Which of P, Q, G, T1 and T2 are needed: 10 electrons in 8 orbitals of cyanamide with its N1–H5 bond stretched to 1.75 Å

Cyanamide (CH₂N₂, SMILES NC#N, with its heavy atoms numbered from the left), with its N1–H5 bond stretched from 1.01 to 1.75 Å. Bond lengths in Å: C–N3 1.15; N1–H4 1.01. We keep 10 electrons in 8 atom-centred combinations of RHF/cc-pVDZ orbitals, and freeze the other 12. They are 1 = sp(N1→H4), 2 = s(H4), 3 = sp(N3), 4 = sp(N1), 5 = sp(N1→H5), 6 = s(H5), 7 = p(C), 8 = p(N3).

H = Σ h_pq E_pq + ½ Σ (pq|rs)(E_pq E_rs − δ_qr E_ps), where E_pq = a_p†a_q + b_p†b_q, and a and b annihilate up and down electrons. Our bounds are for this finite model, defined by these rounded integrals, with h_pq = h_qp, (pq|rs) = (qp|rs) = (rs|pq) and all others zero. Repulsion integrals under 5 were replaced by their mean field. All energies are in millihartree.
h11 = −4446, h22 = −3058, h33 = −3331, h44 = −4064, h55 = −4160, h66 = −2543, h77 = −3244, h88 = −3217, h12 = −431, h13 = −7, h14 = −101, h15 = −38, h16 = −23, h17 = −35, h18 = 9, h24 = −89, h25 = −6, h26 = −24, h27 = 4, h34 = −4, h35 = −7, h36 = 3, h37 = −2, h38 = 1, h45 = −52, h46 = −37, h47 = −30, h56 = −60, h57 = 85, h58 = 11, h67 = −3, h68 = −2, h78 = −140
(11|11) = 954, (11|22) = 534, (11|33) = 180, (11|44) = 646, (11|55) = 699, (11|66) = 282, (11|77) = 327, (11|88) = 201, (22|22) = 784, (22|33) = 152, (22|44) = 383, (22|55) = 392, (22|66) = 213, (22|77) = 245, (22|88) = 167, (33|33) = 761, (33|44) = 192, (33|55) = 182, (33|66) = 134, (33|77) = 327, (33|88) = 658, (44|44) = 695, (44|55) = 615, (44|66) = 280, (44|77) = 335, (44|88) = 213, (55|55) = 779, (55|66) = 348, (55|77) = 335, (55|88) = 204, (66|66) = 678, (66|77) = 200, (66|88) = 146, (77|77) = 648, (77|88) = 389, (88|88) = 747
(12|12) = 17, (14|14) = 62, (15|15) = 70, (24|24) = 8, (25|25) = 9, (37|37) = 5, (38|38) = 92, (45|45) = 52, (56|56) = 9, (78|78) = 8
(11|12) = 6, (11|14) = 33, (11|15) = −7, (11|16) = 6, (11|17) = −10, (11|26) = −5, (11|45) = −17, (11|47) = −5, (11|56) = −28, (11|57) = 10, (11|58) = −8, (11|78) = −9, (22|12) = 32, (22|14) = 20, (22|15) = −11, (22|16) = 5, (22|17) = −5, (22|24) = −23, (22|25) = −32, (22|26) = −12, (22|45) = −16, (22|56) = −7, (33|14) = −10, (33|15) = −6, (33|45) = −5, (33|48) = 6, (33|57) = 6, (33|58) = −6, (33|78) = −21, (44|12) = −12, (44|14) = 42, (44|15) = −24, (44|17) = −5, (44|24) = 19, (44|25) = 14, (44|45) = 17, (44|56) = −19, (44|57) = 5, (44|58) = −5, (44|78) = −9, (55|12) = −15, (55|14) = 6, (55|15) = 23, (55|24) = 14, (55|25) = 24, (55|45) = 31, (55|56) = −16, (55|57) = 12, (55|58) = −8, (55|78) = −9, (66|15) = 21, (66|24) = 5, (66|25) = 14, (66|45) = 25, (66|68) = −5, (77|14) = −19, (77|15) = −19, (77|45) = −13, (77|57) = 5, (77|78) = −7, (88|14) = −11, (88|15) = −8, (88|45) = −6, (88|47) = −5, (88|48) = 6, (88|57) = 8, (88|58) = −6, (88|78) = −11
(12|25) = −5, (12|45) = −5, (14|15) = −11, (14|25) = −5, (15|16) = −7, (15|45) = 13, (15|56) = 5, (24|45) = 6, (25|45) = 7, (37|38) = −12

We want the energy E of the lowest singlet to within 3. In which order should the standard conditions be added, and which make others redundant? The variational 2-RDM (two-electron reduced density matrix) lower bound, or bootstrap, is a semidefinite program. Its unknowns are the one- and two-body moments (expectation values), and it minimizes ⟨H⟩ under conditions that the true state meets. The moments that it finds, the minimizer, need not be those of any state. They can be taken real, and averaged over spin rotations. They obey the sum rules ⟨N⟩ = 10, ⟨E_pq N⟩ = 10⟨E_pq⟩ and ⟨S²⟩ = 0, with ⟨b_p†a_q S₊⟩ = 0 since S₊ = Σ a_p†b_p annihilates a singlet. The usual conditions are ⟨O†O⟩ ≥ 0 for every O that removes two electrons (the P condition), adds two (Q) or moves one (G), and each splits into a singlet and a triplet block by the spin of O. We start with Q alone. We leave aside doublet T2, which is by far the largest block. At each step we try several further conditions, and keep the cheapest that meets the target, or else the cheapest that gains at least nine tenths as much as the best.

For orbital 1, say, α1 = a1†a1, β1 = b1†b1, α1′ = 1 − α1, n1 = E11, m1 = 2 − n1, q1 = n1 − 1, S1 is its spin, and z1 and s1 project on zero and single occupation. A configuration lists the number of electrons in each orbital. The upper bound comes from a trial state, here the lowest singlet eigenvector, at −21892.956. Its main configurations, with their weights rounded down, are 11221111 24.1%, 20221111 16.8%, 11222011 6.2%, 11221120 6.1%, 11221102 5.5%, 20221102 4.2%. Numbers are computed in floating point unless they are called proved. Proved bounds are rounded outwards. Unproved energies and gains can be off by 1 in their last digit, as we round them so that they add up. Working uses the printed numbers, an expectation value given without working uses the unrounded moments, and a 0 may be a small number rounded.

Step 1. Q alone gives −24025.215, which leaves a gap of 2132.259. We show a few of the moments, rounded, in units of 10⁻³. We mostly pick ones that differ a lot from the trial state's, or that a test below depends on.
moment | meaning | trial state | minimizer
s2 | s(H4) singly occupied | 537 | 1590
q1q8 | excess electrons in sp(N1→H4) times excess electrons in p(N3) | 9 | 2523
S1·S8 | spin correlation of sp(N1→H4) and p(N3) | 2 | −733
S2·S8 | spin correlation of s(H4) and p(N3) | −4 | −745
E21 | an electron from sp(N1→H4) to s(H4) | 937 | 1450
E21n2 | an electron from sp(N1→H4) to s(H4), times electrons in s(H4) | 316 | 1448
E21E87 | electrons from sp(N1→H4) to s(H4) and from p(C) to p(N3) | 820 | 3000
Against the trial state, the minimizer changes the terms of H that move no electrons by −1671.35. Among the others, it saves most on moving an electron from sp(N1→H4) to s(H4) (−438.84), then an electron from p(C) to p(N3) (−223.19).

To find the numbered tests, we scan thousands of simple inequalities at the minimizer, and pick a few that it breaks, favouring short ones with a large estimated gain.

(1) This tests the amplitude for moving an electron from sp(N1→H4) to s(H4) with the P operators u = a1b1, v = a1b2 and w = a2b2.
⟨u†u⟩ = ⟨α1β1⟩ = ⟨½ + ½ q1 − ½ s1⟩ = 500 + ½(−343) − ½(1343) = −343, which is already impossible
⟨v†v⟩ = ⟨α1β2⟩ = ⟨¼ + ¼ q1 + ¼ q2 + ¼ q1q2 − ⅓ S1·S2⟩ = 250 + ¼(−343) + ¼(−592) + ¼(−1933) − ⅓(−2) ≈ −466, which is already impossible
⟨w†w⟩ = ⟨α2β2⟩ = ⟨½ + ½ q2 − ½ s2⟩ = 500 + ½(−592) − ½(1590) = −591, which is already impossible
⟨u†v⟩ = ⟨b2†b1α1⟩ = ⟨½ E21 − ½ E21m1⟩ = ½(1450) − ½(0) = 725
⟨u†w⟩ = ⟨a2†b2†b1a1⟩ = ⟨½ E21²⟩ = ½(0) = 0
⟨v†w⟩ = ⟨a2†a1β2⟩ = ⟨½ E21n2⟩ = ½(1448) = 724
For O = u − v + w, ⟨O†O⟩ = −343 + (−466) + (−591) − 2(725) + 2(0) − 2(724) = −4298, which is impossible. The trial state gives 162.

(2) This tests the amplitude for moving two electrons from sp(N1→H4) and p(C) to s(H4) and p(N3) with the G operators u = b1†a8 and v = b2†a7.
⟨u†u⟩ = ⟨β1′α8⟩ = ⟨¼ − ¼ q1 + ¼ q8 − ¼ q1q8 + ⅓ S1·S8⟩ = 250 − ¼(−343) + ¼(−1015) − ¼(2523) + ⅓(−733) ≈ −793, which is already impossible
⟨v†v⟩ = ⟨β2′α7⟩ = ⟨¼ − ¼ q2 + ¼ q7 − ¼ q2q7 + ⅓ S2·S7⟩ = 250 − ¼(−592) + ¼(43) − ¼(1325) + ⅓(−429) = −65.5, which is already impossible
⟨u†v⟩ = ⟨−a8†b2†b1a7⟩ = ⟨−⅓ E21E87 − ⅙ E81E27⟩ = −⅓(3000) − ⅙(−603) = −899.5
For O = 3u + 2v, ⟨O†O⟩ = 9(−793) + 4(−65.5) + 12(−899.5) = −18193, which is impossible. The trial state gives 445.

Erdahl's T1 condition is ⟨O†O + OO†⟩ ≥ 0 for any sum O of products of three annihilators. The three-body terms cancel. T2 is like T1, but for products of a creator followed by two annihilators. Doublet or quartet limits O to that spin.
A condition's cost is its number of Lagrange multipliers: one for an equation or inequality, and r(r + 1)/2 for each spin block with r rows, which makes 6304 for P, Q and G. Its least eigenvalue is that of its matrix at the current minimizer, in the moments' units, with a row for each distinct product of operators. Its gain is the rise in the bound when we add it and solve again.
condition | cost | least eigenvalue | gain
singlet P | 666 | −1986 | 1771.335
triplet P | 406 | −500 | 1111.476
singlet G | 2080 | −5973 | 2111.166
triplet G | 2080 | −2986 | 1866.320
doublet T1 | 14196 | −1993 | 2107.780
quartet T1 | 1596 | −500 | 1123.719
quartet T2 | 25200 | −2986 | 2059.736
We keep singlet G, and the gap falls to 21.093.

Step 2.
moment | meaning | trial state | minimizer
S1·S2 | spin correlation of sp(N1→H4) and s(H4) | −396 | −433
S2·S5 | spin correlation of s(H4) and sp(N1→H5) | −14 | −34
S5·S7 | spin correlation of sp(N1→H5) and p(C) | −70 | −94
E75 | an electron from sp(N1→H5) to p(C) | −297 | −308
E21m1 | an electron from sp(N1→H4) to s(H4), times holes in sp(N1→H4) | 313 | 301

(3) This tests the amplitude for moving an electron from sp(N1→H4) to s(H4) with the T2 operators u = b1†a1a2 and v = b2†a1a2, writing (u,v) for ⟨u†v + vu†⟩.
(u,u) = ⟨α1β1′α2 + α1′β1α2′⟩ = ⟨½ s1 + ⅔ S1·S2⟩ = ½(567) + ⅔(−433) ≈ −5.2, which is already impossible
(v,v) = ⟨α1α2β2′ + α1′α2′β2⟩ = ⟨½ s2 + ⅔ S1·S2⟩ = ½(577) + ⅔(−433) ≈ −0.2, which is already impossible
(u,v) = ⟨b2†b1 − b2†b1α1 − b2†b1α2⟩ = ⟨−½ E21n2 + ½ E21m1⟩ = −½(308) + ½(301) = −3.5
For O = 3u + v, (O,O) = 9(−5.2) + (−0.2) + 6(−3.5) = −68, which is impossible. The trial state gives 19.6.

(4) The spin of s(H4) can couple to sp(N1→H4) only while that holds one electron, and S1·S2 is −¾ in a singlet and ¼ in a triplet. So S1·S2 ≥ −¾ s1.
⟨¾ s1 + S1·S2⟩ = ¾(567) + (−433) = −7.75, which is impossible. The trial state gives 3.7.

condition | cost | least eigenvalue | gain
singlet P | 666 | −57 | 6.085
triplet P | 406 | −5.4 | 2.042
triplet G | 2080 | −36 | 12.466
doublet T1 | 14196 | −63 | 17.324
quartet T1 | 1596 | −7.0 | 4.331
quartet T2 | 25200 | −57 | 17.831
The last addition has cut the gain of triplet P from 1111.476 to 2.042. We keep doublet T1, and the gap falls to 3.769.

Step 3. The unit is now 10⁻⁴.
moment | meaning | trial state | minimizer
z3 | sp(N3) empty | 17 | 31
S1·S5 | spin correlation of sp(N1→H4) and sp(N1→H5) | 115 | 190
S2·S5 | spin correlation of s(H4) and sp(N1→H5) | −135 | −222
E75 | an electron from sp(N1→H5) to p(C) | −2969 | −3037
E63E34 | electrons from sp(N3) to s(H5) and from sp(N1) to sp(N3) | 0 | −21

(5) This tests the amplitude for moving an electron from sp(N1) to s(H5) with the T2 operators u = b3†a3a4 and v = b3†a3a6.
(u,u) = ⟨α3β3′α4 + α3′β3α4′⟩ = ⟨½ m3 − z3 + ⅔ S3·S4⟩ = ½(70) − 31 + ⅔(−11) ≈ −3.3, which is already impossible
(v,v) = ⟨α3β3′α6 + α3′β3α6′⟩ = ⟨½ m3 − z3 + ⅔ S3·S6⟩ = ½(70) − 31 + ⅔(−11) ≈ −3.3, which is already impossible
(u,v) = ⟨−a6†a4α3′ + a6†a4β3′⟩ = ⟨⅙ E64m3 − ⅓ E63E34⟩ = ⅙(−11) − ⅓(−21) ≈ 5.2
For O = u − v, (O,O) = −3.3 + (−3.3) − 2(5.2) = −17, which is impossible. The trial state gives 3.3.

condition | cost | least eigenvalue | gain
singlet P | 666 | −13 | 0.145
triplet P | 406 | 9.8 | 0.000
triplet G | 2080 | −42 | 0.936
quartet T1 | 1596 | −6.2 | 0.069
quartet T2 | 25200 | −41 | 1.976
We keep triplet G, and the gap falls to 2.833.

That meets the target. Have later blocks made earlier ones redundant? We try without each, as long as one of P, Q and G stays whole to keep the moments bounded.
without | cost saved | gap
singlet Q | 666 | 6.724
triplet Q | 406 | 3.035
singlet G | 2080 | 18.826
doublet T1 | 14196 | 8.627
triplet G | 2080 | 3.769
The target needs each of these.

T2′ extends T2 by letting each of its two squares add its own single annihilators, on any of the same orbitals, to O.
We are left with singlet Q, triplet Q, singlet G, doublet T1 and triplet G, which cost 19428 and leave 2.833. For comparison, P, Q and G leave 6.953, and all nine blocks leave 1.556. Adding all of T2′ to those, at a cost of 164856, would leave 0.134.

For the conditions that we kept, the Lagrange multipliers write H as a constant plus terms with nonnegative expectation values (a sum-of-squares certificate, too long to print). Rounding them and the trial state, checking in exact arithmetic and rounding the result outwards proves −21895.790 ≤ E ≤ −21892.955.
Evaluating the certificate in the trial state shows where the remaining gap is, rounded so as to add up: 0.214 in singlet Q, 0.143 in triplet Q, 0.680 in singlet G, 1.448 in doublet T1 and 0.348 in triplet G.